Three charged spinless bosons on a sphere around a monopole

Three charged spinless bosons move on a continuous sphere of radius R = 0.5 bohr, pierced evenly by two flux quanta (all Landau levels, no Zeeman term). In units of R and ħ²/mR², and with kinetic momenta π, H = Σ½πᵢ² + ΣV over three pairs, with V = 0.5/r along the chord r. E is the lowest level with L = 0.

Bounds are rounded outwards (lower ones down, upper ones up). Gaps come from the printed numbers.

Shells l = 1, 2, 3, 4, … have energies 0.5, 2.5, 5.5, 9.5, … This symmetry first occurs in the configuration (1)²(2), and has 1, 1, 1, 1, 1, 1, 1, … multiplets at kinetic energies 3.5, 7.5, 8.5, 13.5, 14.5, 15.5, 17.5, … So r ≤ 2 gives E ≥ 3.5 + 3 × 0.25 = 4.25.

In Legendre polynomials 1/r = ΣPₖ and r = 4/3 − (4/5)P₁ − (4/21)P₂ − (4/45)P₃ − … By exchange symmetry and angular momentum J, that state and the first of some other symmetries have these numbers of pairs.
pair | J | ⟨1/r⟩ = ⟨P₀⟩ + ⟨P₁⟩ + … | ⟨r⟩ | L = 0 | L = 4 | L = 1 | L = 3
(1)², symmetric | 0 | 1 − 1/2 + 1/10 = 3/5 | 12/7 | 0 | 0 | 5/3 | 0
(1)², symmetric | 2 | 1 + 1/4 + 1/100 = 63/50 | 198/175 | 1 | 1 | 4/3 | 3
(1)(2), symmetric | 1 | 1 − 1/5 − 1/5 + 3/35 = 24/35 | 32/21 | 2 | 0 | 0 | 0
(1)(2), symmetric | 3 | 1 + 7/15 + 3/35 + 1/245 = 1144/735 | 416/441 | 0 | 2 | 0 | 0
For L = 0, first order is 3.5 + 0.5 × (1.2600 + 1.3714), so E ≤ 4.816. Bazley's V ≥ Π(ΠV⁻¹Π)⁻¹Π, with Π projecting on this configuration, puts 1/⟨r⟩ for ⟨1/r⟩, giving 3.5 + 0.5 × (0.8838 + 1.3125) ≈ 4.598. The untouched levels start at 7.5, so E ≥ 4.598.

Projecting V + c on all products under a kinetic cut leaves the others above cut − 3c. For example 1/(V + 13.2) ≈ 0.0731 − 0.00238P₁ − 0.00218P₂ − 0.00201P₃ − … Against Rayleigh–Ritz there, relative to the Coulomb shift 1.27:
cut | multiplets | c | lower | upper | gap | time
8.5 | 2 | 1.2 | 4.717 | 4.777 | 4.7% | 20 ms
15.5 | 5 | 3.5 | 4.747 | 4.774 | 2.1% | 70 ms
28.5 | 12 | 7.9 | 4.756 | 4.771 | 1.2% | 0.26 s
44.5 | 25 | 13.2 | 4.7604 | 4.7699 | 0.75% | 2.2 s
At the last cut c = 0 would give 4.7439. Altogether 4.7604 ≤ E ≤ 4.7699. In the trial state's main configurations, the projected (and trial) state has weight 0.992 (0.991) in (1)²(2) and 0.007 (0.008) in (2)³, and its pairs average P₁ ≈ −0.075 (−0.076), P₂ ≈ −0.151 (−0.153) and P₃ ≈ 0.054 (0.053).

The same method encloses those other symmetries' lowest levels.
symmetry | first in | first order | lowest level | against E
L = 4 | (1)²(2) | 3.5 + 0.5 × (1.2600 + 3.1129) ≈ 5.686 | [5.423, 5.466] | 0.6531 to 0.7056 above
L = 1 | (1)³ | 1.5 + 0.5 × (1.0000 + 1.6800) ≈ 2.840 | [2.762, 2.778] | 1.9824 to 2.0079 below
L = 3 | (1)³ | 1.5 + 0.5 × (3.7800) ≈ 3.390 | [3.161, 3.189] | 1.5714 to 1.6089 below